# A lower bound from separate bonds, with squares for the couplings between them: one N–H σ bond and one N–O σ bond of hydroxylamine

Hydroxylamine (H₃NO, SMILES NO). Bond lengths in Å: N–O 1.43; N–H3 1.02. We keep 4 electrons in 4 atom-centred combinations of RHF/6-31G* orbitals, and freeze the other 14. They are 1 = sp(N→H3), 2 = s(H3), 3 = sp(N→O), 4 = sp(O→N). Only the Coulomb integrals (pp|qq) and the larger exchange integrals (pq|pq) are kept, and the mean field of the others is included in h.

H = Σ h_pq E_pq + ½ Σ (pq|rs) (E_pq E_rs − δ_qr E_ps), where E_pq = a†_p↑ a_q↑ + a†_p↓ a_q↓. It is defined by these rounded integrals, in millihartree, with h_pq = h_qp and (pq|rs) = (qp|rs) = (rs|pq). Any others are zero.
h11 = −2328, h22 = −1573, h33 = −2243, h44 = −1984, h12 = −428, h13 = −90, h14 = −87, h23 = −29, h24 = −48, h34 = −395
(11|11) = 951, (11|22) = 529, (11|33) = 741, (11|44) = 392, (22|22) = 797, (22|33) = 402, (22|44) = 277, (33|33) = 870, (33|44) = 511, (44|44) = 974
(13|13) = 72

Proved bounds are rounded outwards, the gaps between them come from the printed numbers, and a number after “at most” is rounded up. Means, estimates and other approximate numbers below are rounded one at a time, so a list of them can miss its exact total in the last digit, and one that shows as zero may just be small. The bounds and gains that are used to compare choices come from unrounded coefficients, so a proof with rounded ones can differ from them. Choices that are combined are tuned again together, so their gains do not simply add.

The aim is to bound the lowest energy E of 4 electrons from below, while solving nothing larger than two orbitals. Write E12 for E_pq with p = 1 and q = 2, n1 = E11, T12 = E12 + E21, d1 = n1 (n1 − 1)/2 for double occupation, and |X|² = X†X.

An exchange integral K = (pq|pq) contributes −½ K n_p n_q − 2K S_p·S_q + K P_pq to H, where S_p is the spin in orbital p and P_pq = (E_pq² + E_qp²)/2 moves a pair. Between fragments, count its first term as part of the Coulomb repulsion.

## Choosing the fragments

Keep together pairs of orbitals that form bonds in the Hartree–Fock state, and give each fragment the number of electrons that it has there, rounded:
A: orbitals 1 and 2, joined by h12 = −428, with two electrons
B: orbitals 3 and 4, joined by h34 = −395, with two electrons
Solving each bond in the mean field of the rest gives occupations near m = (1.2, 0.8, 0.9, 1.1). The potential that these put on each orbital from the other fragments is (1065.7, 666.5, 1167.6, 692). Measure each fragment's excess of electrons Q, and each bond's dipole D, from them:
QA = n1 + n2 − 2, QB = n3 + n4 − 2
DA = (n1 − n2)/2 − 0.2, DB = (n3 − n4)/2 + 0.1

Then, with the mean field's double counting as the constant,
H = −1812.04 + HA + HB + W − 90 T13 − 87 T14 − 29 T23 − 48 T24 − 144 S1·S3 + 72 P13
HA = −1262.3 n1 − 906.5 n2 + 951 d1 + 797 d2 + 529 n1 n2 − 428 T12
HB = −1075.4 n3 − 1292 n4 + 870 d3 + 974 d4 + 511 n3 n4 − 395 T34
W = 444 QA QB + 219 QA DB + 209 QB DA + 188 DA DB

## A trial state

Each bond's lowest singlet comes from a 3 × 3 matrix. With the electrons created in the order of their orbitals, up before down, the fragments' states are close to
φA = 50|20⟩ + 46|↑↓⟩ − 46|↓↑⟩ + 29|02⟩, with ⟨HA⟩ ≈ −2370.2 and ⟨DA²⟩ ≈ 0.39
φB = 33|20⟩ + 50|↑↓⟩ − 50|↓↑⟩ + 46|02⟩, with ⟨HB⟩ ≈ −2477.1 and ⟨DB²⟩ ≈ 0.38
From the unrounded means, their product Φ has an energy of about −6659.4. Mixing in a little of what the couplings do to it, in amounts that are tuned numerically with the whole of H, gives
ψ = (1 − 0.08 DA DB + 0.05 E13 + 0.04 E14 + 0.01 E24 + 0.03 E31 + 0.03 E32 + 0.03 E41 + 0.02 E42) Φ
and summing exactly over its determinants shows that E ≤ −6664.4.

## A first bound

Each T lies between −2 and 2, so the hops between fragments contribute at least −508. Each P_pq − 2 S_p·S_q is at least −1, as its two parts act on different occupations, so the exchange contributes at least −72. W has only cross terms, and since 2xy ≥ −x² − y², it becomes a sum of squares once enough of each Q² and D² is added. What is added is subtracted from that fragment's Hamiltonian. The amounts are tuned numerically. A Q² costs nothing so long as the fragment still prefers its own number of electrons, but a D² costs its mean value, so the tuning keeps those small.

Completing squares exactly, with the last Q eliminated, confirms that
W + 519 QA² + 500 QB² + 132 DA² + 137 DB² ≥ 0.
Subtract from each fragment's Hamiltonian all the terms that were added for it to complete squares, and also μQ, with μ = −165, which changes nothing as the Q add up to zero. Its lowest levels with each number of electrons, rounded down, are then these.

| fragment | 0 | 1 | 2 | 3 | 4 |
| --- | --- | --- | --- | --- | --- |
| A | −2411.3 | −2260.8 | −2424.2 | −2148.0 | −2224.9 |
| B | −2331.4 | −2290.5 | −2530.9 | −2375.1 | −2518.2 |

Adding the lowest of each gives E ≥ −1812.04 − 508 − 72 − 2424.2 − 2530.9 = −7347.14.

The lower bound is at most 682.8 below the upper bound. Evaluating each nonnegative part in ψ shows where that slack lies.

| part | slack |
| --- | --- |
| the bound on the hops | 502.8 |
| the bound on the exchange | 72.1 |
| the quadratic form | 100.3 |
| fragment A, above its lowest level | 3.7 |
| fragment B, above its lowest level | 3.9 |

## What to improve

The couplings lower the energy from Φ to ψ by only about 5.0, as they act at second order, while this bound pays for them at first order. The cure is to use squares whose large part gives zero on Φ.

For the hops, it may help to use each bond's bonding and antibonding orbitals, which are nearly full and nearly empty unless the bond is stretched. Name them after the bond, with a star for antibonding. Before normalizing, simple ones are
A = (4, 3) and A* = (3, −4) on orbitals 1 and 2, with ⟨nA*⟩ ≈ 0.02 in φA
B = (1, 1) and B* = (1, −1) on orbitals 3 and 4, with ⟨nB*⟩ ≈ 0.04 in φB
Between the normalized orbitals, the hops are
−(939/√50) T(A, B) + (45/√50) T(A, B*) − (223/√50) T(A*, B) − (85/√50) T(A*, B*)

With the best coefficients, better squares would gain this much (computed, not proved).

| better squares for | gain |
| --- | --- |
| the hops as they stand | 209.0 |
| the hops in terms of bonding and antibonding orbitals | 485.2 |
| the exchange | 55.8 |
| the dipoles | 100.0 |

Combined with the exchange and the dipoles, the two ways of treating the hops would gain about 416.1 and 649.6 in all, when tuned together. Treat the hops in terms of bonding and antibonding orbitals, the exchange and the dipoles.

Besides rounding, two things can make a proof fall short: its tuning leaves safety margins, and it doesn't split a coupling between two fragments if either unrounded part would be under a fifth of it.

## Squares for the hops that Pauli's principle blocks

A hop τ T between two nearly full orbitals p and q can hardly act. Summing over spin, |α a_p† − τ a_q†|²/α = τ T_pq + α (2 − n_p) + (τ²/α)(2 − n_q), in which both new terms nearly vanish on Φ. Between two nearly empty orbitals, use |α a_p + τ a_q|²/α in the same way. With α tuned, and rounding up,
−(939/√50) T(A, B) + 160(2 − nA) + 110.3(2 − nB) ≥ 0
−(85/√50) T(A*, B*) + 15 nA* + 9.7 nB* ≥ 0

## Squares for the charge transfer

Let [Q > 0] and [Q < 0] project on too many and too few electrons in the fragment of orbital p. Removing an electron from p either starts from Q > 0 or ends at Q < 0, so, summing over spin,
|α a_p [Q > 0] + τ a_q|²/α + |α′ a_p† [Q < 0] − τ a_q†|²/α′ = τ T_pq + α n_p [Q > 0] + (τ²/α) n_q + α′ (2 − n_p) [Q < 0] + (τ²/α′)(2 − n_q).
The terms with α and α′ act only on ionized fragments, whose levels have room to come down. A hop's coefficient can be split into a part τ for each of its ends, to use the room in both fragments. With tuned values, and rounding up,
(22/√50) T(A, B*) + 10 nA [QA > 0] + nB* + 45(2 − nA) [QA < 0] + 0.3(2 − nB*) ≥ 0
(23/√50) T(A, B*) + 46 nB* [QB > 0] + 0.3 nA + 9.6(2 − nB*) [QB < 0] + 1.2(2 − nA) ≥ 0
−(132/√50) T(A*, B) + 275 nA* [QA > 0] + 1.3 nB + 55(2 − nA*) [QA < 0] + 6.4(2 − nB) ≥ 0
−(91/√50) T(A*, B) + 23 nB [QB > 0] + 7.3 nA* + 198(2 − nB) [QB < 0] + 0.9(2 − nA*) ≥ 0

## Squares for the exchange

The spin S_p of one orbital in a bond turns the bond's singlet into its triplet. So does the anti-Hermitian spin current S_pq − S_qp, where S_pq = ½ a_p† σ a_q with σ the Pauli matrices. A combination Y of the two annihilates the singlet if, apart from its sign, the current's coefficient is the covalent amplitude divided by the sum of the ionic ones. Rounding that gives
Y1 = S1 − 0.58(S12 − S21)
Y3 = S3 − 0.63(S34 − S43)

For a spin S_r in another fragment, summing over components, |α Y_p + ½ τ S_r|²/α = τ S_p·S_r + α |Y_p|² + (τ²/4α) S_r², and α can grow until an excited level of p's fragment comes down to its ground state. With tuned values, and rounding up,
−55 S1·S3 + 166|Y1|² + 4.6 S3² ≥ 0
−89 S1·S3 + 254|Y3|² + 7.8 S1² ≥ 0

Removing a pair from orbital p, with b_p = a_p↓ a_p↑, either starts from Q > 0 in its fragment or ends at Q < −1. With brackets for the projectors on these, and e_p = 1 − n_p + d_p for an empty orbital, the squares |α b_p [Q > 0] + τ b_q|²/α + |α′ b_p† [Q < −1] + τ b_q†|²/α′ give, after rounding up,
45 P13 + 192 d1 [QA > 0] + 10.6 d3 + 392 e1 [QA < −1] + 5.2 e3 ≥ 0
27 P13 + 217 d3 [QB > 0] + 3.4 d1 + 170 e3 [QB < −1] + 4.3 e1 ≥ 0

## Squares for the dispersion

Give half of each product of two dipoles to each of its bonds. The terms of W with a dipole are then Σ D V, where the fields are
VA = 209 QB + 94 DB
VB = 219 QA + 94 DA
D doesn't vanish on a bond's state φ, but the anti-Hermitian current E_pq − E_qp excites φ in nearly the same way. So R = D + y (E_pq − E_qp) nearly annihilates it, when y minimizes the length of Rφ:
RA = DA − 0.41(E12 − E21), with ⟨|RA|²⟩ ≈ 0.002 in φA
RB = DB − 0.39(E34 − E43), with ⟨|RB|²⟩ ≈ 0.002 in φB
The current drops out of the cross term of the square w |R + V/2w|² = w |R|² + D V + V²/4w, because it commutes with V. That replaces D V by −V²/4w, a polarization energy, and subtracts w |R|² from the bond's Hamiltonian. So w can grow until that brings one of the bond's other levels down to φ. Tuning all the coefficients together gives w = 337 for A and w = 319 for B. What is left of W is its terms with two Q, which we call W′.

## The improved bound

Completing squares exactly, with the last Q eliminated, confirms that
W′ − VA²/1348 − VB²/1276 + 291 QA² + 345 QB² + 11 DA² + 11 DB² ≥ 0.
Subtract from each fragment's Hamiltonian all the terms that were added for it to complete squares, and also μQ, with μ = −137, which changes nothing as the Q add up to zero. Its lowest levels with each number of electrons, rounded down, are then these.

| fragment | 0 | 1 | 2 | 3 | 4 |
| --- | --- | --- | --- | --- | --- |
| A | −2372.5 | −2383.4 | −2388.4 | −2383.2 | −2188.2 |
| B | −2481.7 | −2488.3 | −2497.2 | −2492.3 | −2345.7 |

Adding the lowest of each gives E ≥ −1812.04 − 2388.4 − 2497.2 = −6697.64.

The lower bound is at most 33.3 below the upper bound. Evaluating each nonnegative part in ψ shows where that slack lies.

| part | slack |
| --- | --- |
| the squares for T(A, B) | 6.0 |
| the squares for T(A, B*) | 1.6 |
| the squares for T(A*, B) | 1.7 |
| the squares for T(A*, B*) | 0.8 |
| the squares for S1·S3 | 5.5 |
| the squares for P13 | 4.8 |
| the square with RA | 1.4 |
| the square with RB | 1.6 |
| the quadratic form | 3.6 |
| fragment A, above its lowest level | 3.1 |
| fragment B, above its lowest level | 3.2 |

## Result

So, rounding outwards, −6697.7 ≤ E ≤ −6664.4 is proved for this Hamiltonian. The window is 33.3 millihartree wide. Diagonalizing in floating point gives E ≈ −6665.9, which isn't part of the proof.

# The same method for one N–H σ bond and one N–O σ bond of hydroxylamine with its N–O bond stretched to 1.60 Å

Hydroxylamine (H₃NO, SMILES NO), with its N–O bond stretched from 1.43 to 1.60 Å. Bond lengths in Å: N–H3 1.02. We keep 4 electrons in 4 atom-centred combinations of RHF/6-31G* orbitals, and freeze the other 14. They are 1 = sp(N→H3), 2 = s(H3), 3 = sp(N→O), 4 = sp(O→N). Only the Coulomb integrals (pp|qq) and the larger exchange integrals (pq|pq) are kept, and the mean field of the others is included in h.

H = Σ h_pq E_pq + ½ Σ (pq|rs) (E_pq E_rs − δ_qr E_ps), where E_pq = a†_p↑ a_q↑ + a†_p↓ a_q↓. It is defined by these rounded integrals, in millihartree, with h_pq = h_qp and (pq|rs) = (qp|rs) = (rs|pq). Any others are zero.
h11 = −2286, h22 = −1554, h33 = −2136, h44 = −1801, h12 = −429, h13 = −80, h14 = −67, h23 = −10, h24 = −39, h34 = −274
(11|11) = 951, (11|22) = 529, (11|33) = 727, (11|44) = 352, (22|22) = 799, (22|33) = 400, (22|44) = 257, (33|33) = 817, (33|44) = 444, (44|44) = 903
(13|13) = 72

The aim is to bound the lowest energy E of 4 electrons from below, while solving nothing larger than two orbitals.

## Choosing the fragments

Keep together pairs of orbitals that form bonds in the Hartree–Fock state, and give each fragment the number of electrons that it has there, rounded:
A: orbitals 1 and 2, joined by h12 = −429, with two electrons
B: orbitals 3 and 4, joined by h34 = −274, with two electrons
Solving each bond in the mean field of the rest gives occupations near m = (1.2, 0.8, 0.9, 1.1). The potential that these put on each orbital from the other fragments is (1009.1, 642.7, 1149.2, 628). Measure each fragment's excess of electrons Q, and each bond's dipole D, from them:
QA = n1 + n2 − 2, QB = n3 + n4 − 2
DA = (n1 − n2)/2 − 0.2, DB = (n3 − n4)/2 + 0.1

Then, with the mean field's double counting as the constant,
H = −1725.08 + HA + HB + W − 80 T13 − 67 T14 − 10 T23 − 39 T24 − 144 S1·S3 + 72 P13
HA = −1276.9 n1 − 911.3 n2 + 951 d1 + 799 d2 + 529 n1 n2 − 429 T12
HB = −986.8 n3 − 1173 n4 + 817 d3 + 903 d4 + 444 n3 n4 − 274 T34
W = 425 QA QB + 241 QA DB + 193 QB DA + 196 DA DB

## A trial state

Each bond's lowest singlet comes from a 3 × 3 matrix. With the electrons created in the order of their orbitals, up before down, the fragments' states are close to
φA = 50|20⟩ + 46|↑↓⟩ − 46|↓↑⟩ + 29|02⟩, with ⟨HA⟩ ≈ −2393.4 and ⟨DA²⟩ ≈ 0.39
φB = 29|20⟩ + 50|↑↓⟩ − 50|↓↑⟩ + 42|02⟩, with ⟨HB⟩ ≈ −2102.3 and ⟨DB²⟩ ≈ 0.33
From the unrounded means, their product Φ has an energy of about −6220.9. Mixing in a little of what the couplings do to it, in amounts that are tuned numerically with the whole of H, gives
ψ = (1 − 0.1 DA DB + 0.06 E13 + 0.03 E14 − 0.02 E23 + 0.01 E24 + 0.03 E31 + 0.03 E32 + 0.03 E41 + 0.03 E42) Φ
and summing exactly over its determinants shows that E ≤ −6226.8.

## A first bound

Each T lies between −2 and 2, so the hops between fragments contribute at least −392. Each P_pq − 2 S_p·S_q is at least −1, as its two parts act on different occupations, so the exchange contributes at least −72.

Completing squares exactly, with the last Q eliminated, confirms that
W + 523 QA² + 413 QB² + 133 DA² + 156 DB² ≥ 0.
Subtract from each fragment's Hamiltonian all the terms that were added for it to complete squares, and also μQ, with μ = −167, which changes nothing as the Q add up to zero. Its lowest levels with each number of electrons, rounded down, are then these.

| fragment | 0 | 1 | 2 | 3 | 4 |
| --- | --- | --- | --- | --- | --- |
| A | −2431.4 | −2279.3 | −2447.7 | −2180.4 | −2273.8 |
| B | −1987.6 | −1985.3 | −2157.6 | −2054.5 | −2143.2 |

Adding the lowest of each gives E ≥ −1725.08 − 392 − 72 − 2447.7 − 2157.6 = −6794.38.

The lower bound is at most 567.6 below the upper bound.

| part | slack |
| --- | --- |
| the bound on the hops | 385.1 |
| the bound on the exchange | 72.1 |
| the quadratic form | 100.4 |
| fragment A, above its lowest level | 4.2 |
| fragment B, above its lowest level | 5.7 |
| rounding of the total and of the rows above | 0.1 |

## What to improve

The couplings lower the energy from Φ to ψ by only about 5.9, as they act at second order, while this bound pays for them at first order.

For the hops, it may help to use each bond's bonding and antibonding orbitals, which are nearly full and nearly empty unless the bond is stretched. Before normalizing, simple ones are
A = (4, 3) and A* = (3, −4) on orbitals 1 and 2, with ⟨nA*⟩ ≈ 0.02 in φA
B = (1, 1) and B* = (1, −1) on orbitals 3 and 4, with ⟨nB*⟩ ≈ 0.07 in φB
Between the normalized orbitals, the hops are
−(735/√50) T(A, B) + (35/√50) T(A, B*) − (245/√50) T(A*, B) − (155/√50) T(A*, B*)

With the best coefficients, better squares would gain this much (computed, not proved).

| better squares for | gain |
| --- | --- |
| the hops as they stand | 169.1 |
| the hops in terms of bonding and antibonding orbitals | 365.4 |
| the exchange | 53.9 |
| the dipoles | 100.6 |

Combined with the exchange and the dipoles, the two ways of treating the hops would gain about 367.9 and 527.4 in all, when tuned together. Treat the hops in terms of bonding and antibonding orbitals, the exchange and the dipoles.

## Squares for the hops that Pauli's principle blocks

With α tuned, and rounding up,
−(735/√50) T(A, B) + 147(2 − nA) + 73.5(2 − nB) ≥ 0
−(155/√50) T(A*, B*) + 32 nA* + 15.1 nB* ≥ 0

## Squares for the charge transfer

With tuned values, and rounding up,
(22/√50) T(A, B*) + 11 nA [QA > 0] + 0.9 nB* + 35(2 − nA) [QA < 0] + 0.3(2 − nB*) ≥ 0
(13/√50) T(A, B*) + 18 nB* [QB > 0] + 0.2 nA + 3.7(2 − nB*) [QB < 0] + (2 − nA) ≥ 0
−(154/√50) T(A*, B) + 242 nA* [QA > 0] + 2 nB + 62(2 − nA*) [QA < 0] + 7.7(2 − nB) ≥ 0
−(91/√50) T(A*, B) + 19 nB [QB > 0] + 8.8 nA* + 134(2 − nB) [QB < 0] + 1.3(2 − nA*) ≥ 0

## Squares for the exchange

The spin S_p of one orbital in a bond turns the bond's singlet into its triplet. So does the anti-Hermitian spin current S_pq − S_qp, where S_pq = ½ a_p† σ a_q with σ the Pauli matrices. A combination Y of the two annihilates the singlet if, apart from its sign, the current's coefficient is the covalent amplitude divided by the sum of the ionic ones. Rounding that gives
Y1 = S1 − 0.58(S12 − S21)
Y3 = S3 − 0.7(S34 − S43)

With tuned values, and rounding up,
−99 S1·S3 + 247|Y1|² + 10 S3² ≥ 0
−45 S1·S3 + 95|Y3|² + 5.4 S1² ≥ 0

Removing a pair from orbital p, with b_p = a_p↓ a_p↑, either starts from Q > 0 in its fragment or ends at Q < −1. With brackets for the projectors on these, and e_p = 1 − n_p + d_p for an empty orbital, the squares |α b_p [Q > 0] + τ b_q|²/α + |α′ b_p† [Q < −1] + τ b_q†|²/α′ give
72 P13 + 216 d1 [QA > 0] + 24 d3 + 564 e1 [QA < −1] + 9.2 e3 ≥ 0

## Squares for the dispersion

The terms of W with a dipole are then Σ D V, where the fields are
VA = 193 QB + 98 DB
VB = 241 QA + 98 DA
D doesn't vanish on a bond's state φ, but the anti-Hermitian current E_pq − E_qp excites φ in nearly the same way. So R = D + y (E_pq − E_qp) nearly annihilates it, when y minimizes the length of Rφ:
RA = DA − 0.41(E12 − E21), with ⟨|RA|²⟩ ≈ 0.002 in φA
RB = DB − 0.35(E34 − E43), with ⟨|RB|²⟩ ≈ 0.002 in φB
Tuning all the coefficients together gives w = 289 for A and w = 308 for B.

## The improved bound

Completing squares exactly, with the last Q eliminated, confirms that
W′ − VA²/1156 − VB²/1232 + 266 QA² + 351 QB² + 14 DA² + 14 DB² ≥ 0.
Subtract from each fragment's Hamiltonian all the terms that were added for it to complete squares, and also μQ, with μ = −131, which changes nothing as the Q add up to zero. Its lowest levels with each number of electrons, rounded down, are then these.

| fragment | 0 | 1 | 2 | 3 | 4 |
| --- | --- | --- | --- | --- | --- |
| A | −2394.8 | −2406.3 | −2410.9 | −2403.9 | −2128.6 |
| B | −2116.9 | −2126.5 | −2131.1 | −2125.6 | −2102.9 |

Adding the lowest of each gives E ≥ −1725.08 − 2410.9 − 2131.1 = −6267.08.

The lower bound is at most 40.3 below the upper bound.

| part | slack |
| --- | --- |
| the squares for T(A, B) | 6.6 |
| the squares for T(A, B*) | 1.3 |
| the squares for T(A*, B) | 2.9 |
| the squares for T(A*, B*) | 1.9 |
| the squares for S1·S3 | 7.4 |
| the squares for P13 | 5.4 |
| the square with RA | 1.5 |
| the square with RB | 2.0 |
| the quadratic form | 4.7 |
| fragment A, above its lowest level | 3.4 |
| fragment B, above its lowest level | 3.2 |

## Result

So, rounding outwards, −6267.1 ≤ E ≤ −6226.8 is proved for this Hamiltonian. The window is 40.3 millihartree wide. Diagonalizing in floating point gives E ≈ −6228.4, which isn't part of the proof.

# The same method for one N–H σ bond and one N–O σ bond of hydroxylamine with its N–O bond stretched to 1.85 Å

Hydroxylamine (H₃NO, SMILES NO), with its N–O bond stretched from 1.43 to 1.85 Å. Bond lengths in Å: N–H3 1.02. We keep 4 electrons in 4 atom-centred combinations of RHF/6-31G* orbitals, and freeze the other 14. They are 1 = sp(N→H3), 2 = s(H3), 3 = p(N→O), 4 = p(O→N). Only the Coulomb integrals (pp|qq) and the larger exchange integrals (pq|pq) are kept, and the mean field of the others is included in h.

H = Σ h_pq E_pq + ½ Σ (pq|rs) (E_pq E_rs − δ_qr E_ps), where E_pq = a†_p↑ a_q↑ + a†_p↓ a_q↓. It is defined by these rounded integrals, in millihartree, with h_pq = h_qp and (pq|rs) = (qp|rs) = (rs|pq). Any others are zero.
h11 = −2230, h22 = −1530, h33 = −2013, h44 = −1600, h12 = −428, h13 = −63, h14 = −40, h23 = 9, h24 = −30, h34 = −167
(11|11) = 950, (11|22) = 529, (11|33) = 711, (11|44) = 305, (22|22) = 800, (22|33) = 399, (22|44) = 232, (33|33) = 760, (33|44) = 369, (44|44) = 830
(13|13) = 71

The aim is to bound the lowest energy E of 4 electrons from below, while solving nothing larger than two orbitals.

## Choosing the fragments

Keep together pairs of orbitals that form bonds in the Hartree–Fock state, and give each fragment the number of electrons that it has there, rounded:
A: orbitals 1 and 2, joined by h12 = −428, with two electrons
B: orbitals 3 and 4, joined by h34 = −167, with two electrons
Solving each bond in the mean field of the rest gives occupations near m = (1.2, 0.8, 0.9, 1.1). The potential that these put on each orbital from the other fragments is (943.45, 614.3, 1129.8, 551.6). Measure each fragment's excess of electrons Q, and each bond's dipole D, from them:
QA = n1 + n2 − 2, QB = n3 + n4 − 2
DA = (n1 − n2)/2 − 0.2, DB = (n3 − n4)/2 + 0.1

Then, with the mean field's double counting as the constant,
H = −1623.58 + HA + HB + W − 63 T13 − 40 T14 + 9 T23 − 30 T24 − 142 S1·S3 + 71 P13
HA = −1286.55 n1 − 915.7 n2 + 950 d1 + 800 d2 + 529 n1 n2 − 428 T12
HB = −883.2 n3 − 1048.4 n4 + 760 d3 + 830 d4 + 369 n3 n4 − 167 T34
W = 402.875 QA QB + 268.75 QA DB + 174.75 QB DA + 203.5 DA DB

## A trial state

Each bond's lowest singlet comes from a 3 × 3 matrix. With the electrons created in the order of their orbitals, up before down, the fragments' states are close to
φA = 50|20⟩ + 46|↑↓⟩ − 46|↓↑⟩ + 28|02⟩, with ⟨HA⟩ ≈ −2406.9 and ⟨DA²⟩ ≈ 0.39
φB = 22|20⟩ + 50|↑↓⟩ − 50|↓↑⟩ + 35|02⟩, with ⟨HB⟩ ≈ −1752.2 and ⟨DB²⟩ ≈ 0.24
From the unrounded means, their product Φ has an energy of about −5782.8. Mixing in a little of what the couplings do to it, in amounts that are tuned numerically with the whole of H, gives
ψ = (1 − 0.11 DA DB + 0.06 E13 + 0.02 E14 − 0.03 E23 + 0.01 E24 + 0.03 E31 + 0.02 E32 + 0.03 E41 + 0.03 E42) Φ
and summing exactly over its determinants shows that E ≤ −5788.1.

## A first bound

Each T lies between −2 and 2, so the hops between fragments contribute at least −284. Each P_pq − 2 S_p·S_q is at least −1, as its two parts act on different occupations, so the exchange contributes at least −71.

Completing squares exactly, with the last Q eliminated, confirms that
W + 527 QA² + 331 QB² + 131 DA² + 184 DB² ≥ 0.
Subtract from each fragment's Hamiltonian all the terms that were added for it to complete squares, and also μQ, with μ = −166, which changes nothing as the Q add up to zero. Its lowest levels with each number of electrons, rounded down, are then these.

| fragment | 0 | 1 | 2 | 3 | 4 |
| --- | --- | --- | --- | --- | --- |
| A | −2445.3 | −2288.8 | −2460.3 | −2205.6 | −2319.8 |
| B | −1657.9 | −1689.6 | −1804.8 | −1746.8 | −1791.1 |

Adding the lowest of each gives E ≥ −1623.58 − 284 − 71 − 2460.3 − 1804.8 = −6243.68.

The lower bound is at most 455.6 below the upper bound.

| part | slack |
| --- | --- |
| the bound on the hops | 277.6 |
| the bound on the exchange | 71.1 |
| the quadratic form | 92.8 |
| fragment A, above its lowest level | 5.0 |
| fragment B, above its lowest level | 9.0 |
| rounding of the total and of the rows above | 0.1 |

## What to improve

The couplings lower the energy from Φ to ψ by only about 5.3, as they act at second order, while this bound pays for them at first order.

For the hops, it may help to use each bond's bonding and antibonding orbitals, which are nearly full and nearly empty unless the bond is stretched. Before normalizing, simple ones are
A = (4, 3) and A* = (3, −4) on orbitals 1 and 2, with ⟨nA*⟩ ≈ 0.02 in φA
B = (1, 1) and B* = (1, −1) on orbitals 3 and 4, with ⟨nB*⟩ ≈ 0.15 in φB
Between the normalized orbitals, the hops are
−(475/√50) T(A, B) + (25/√50) T(A, B*) − (225/√50) T(A*, B) − (225/√50) T(A*, B*)

With the best coefficients, better squares would gain this much (computed, not proved).

| better squares for | gain |
| --- | --- |
| the hops as they stand | 133.1 |
| the hops in terms of bonding and antibonding orbitals | 256.8 |
| the exchange | 51.4 |
| the dipoles | 95.3 |

Combined with the exchange and the dipoles, the two ways of treating the hops would gain about 314.3 and 409.9 in all, when tuned together. Treat the hops in terms of bonding and antibonding orbitals, the exchange and the dipoles.

## Squares for the hops that Pauli's principle blocks

With α tuned, and rounding up,
−(475/√50) T(A, B) + 121(2 − nA) + 37.3(2 − nB) ≥ 0
−(225/√50) T(A*, B*) + 61.9 nA* + 16.4 nB* ≥ 0

Bond B doesn't fit that premise well: 2 − nB and nB* both have a mean of about 0.15 in Φ, so its terms don't nearly vanish, and its squares, though still valid, can leave more slack.

## Squares for the charge transfer

With tuned values, and rounding up,
(25/√50) T(A, B*) + 29 nB* [QB > 0] + 0.5 nA + 6.1(2 − nB*) [QB < 0] + 2.1(2 − nA) ≥ 0
−(133/√50) T(A*, B) + 166 nA* [QA > 0] + 2.2 nB + 50(2 − nA*) [QA < 0] + 7.1(2 − nB) ≥ 0
−(92/√50) T(A*, B) + 15 nB [QB > 0] + 11.3 nA* + 107(2 − nB) [QB < 0] + 1.6(2 − nA*) ≥ 0

## Squares for the exchange

The spin S_p of one orbital in a bond turns the bond's singlet into its triplet. So does the anti-Hermitian spin current S_pq − S_qp, where S_pq = ½ a_p† σ a_q with σ the Pauli matrices. A combination Y of the two annihilates the singlet if, apart from its sign, the current's coefficient is the covalent amplitude divided by the sum of the ionic ones. Rounding that gives
Y1 = S1 − 0.59(S12 − S21)

With tuned values, and rounding up,
−142 S1·S3 + 304|Y1|² + 16.6 S3² ≥ 0

Removing a pair from orbital p, with b_p = a_p↓ a_p↑, either starts from Q > 0 in its fragment or ends at Q < −1. With brackets for the projectors on these, and e_p = 1 − n_p + d_p for an empty orbital, the squares |α b_p [Q > 0] + τ b_q|²/α + |α′ b_p† [Q < −1] + τ b_q†|²/α′ give
71 P13 + 234 d1 [QA > 0] + 21.6 d3 + 532 e1 [QA < −1] + 9.5 e3 ≥ 0

## Squares for the dispersion

The terms of W with a dipole are then Σ D V, where the fields are
VA = 174.75 QB + 101.75 DB
VB = 268.75 QA + 101.75 DA
D doesn't vanish on a bond's state φ, but the anti-Hermitian current E_pq − E_qp excites φ in nearly the same way. So R = D + y (E_pq − E_qp) nearly annihilates it, when y minimizes the length of Rφ:
RA = DA − 0.4(E12 − E21), with ⟨|RA|²⟩ ≈ 0.003 in φA
RB = DB − 0.28(E34 − E43), with ⟨|RB|²⟩ ≈ 0.005 in φB
Tuning all the coefficients together gives w = 294 for A and w = 313 for B.

## The improved bound

Completing squares exactly, with the last Q eliminated, confirms that
W′ − VA²/1176 − VB²/1252 + 311 QA² + 265 QB² + 17 DA² + 17 DB² ≥ 0.
Subtract from each fragment's Hamiltonian all the terms that were added for it to complete squares, and also μQ, with μ = −135, which changes nothing as the Q add up to zero. Its lowest levels with each number of electrons, rounded down, are then these.

| fragment | 0 | 1 | 2 | 3 | 4 |
| --- | --- | --- | --- | --- | --- |
| A | −2407.9 | −2418.5 | −2423.7 | −2419.0 | −2238.4 |
| B | −1657.8 | −1780.8 | −1786.5 | −1782.1 | −1737.3 |

Adding the lowest of each gives E ≥ −1623.58 − 2423.7 − 1786.5 = −5833.78.

The lower bound is at most 45.7 below the upper bound.

| part | slack |
| --- | --- |
| the squares for T(A, B) | 7.0 |
| the squares for T(A, B*) | 1.1 |
| the squares for T(A*, B) | 4.7 |
| the squares for T(A*, B*) | 4.0 |
| the squares for S1·S3 | 9.4 |
| the squares for P13 | 4.0 |
| the square with RA | 1.5 |
| the square with RB | 3.1 |
| the quadratic form | 5.7 |
| fragment A, above its lowest level | 1.9 |
| fragment B, above its lowest level | 3.2 |
| rounding of the total and of the rows above | 0.1 |

## Result

So, rounding outwards, −5833.8 ≤ E ≤ −5788.1 is proved for this Hamiltonian. The window is 45.7 millihartree wide. Diagonalizing in floating point gives E ≈ −5790.1, which isn't part of the proof.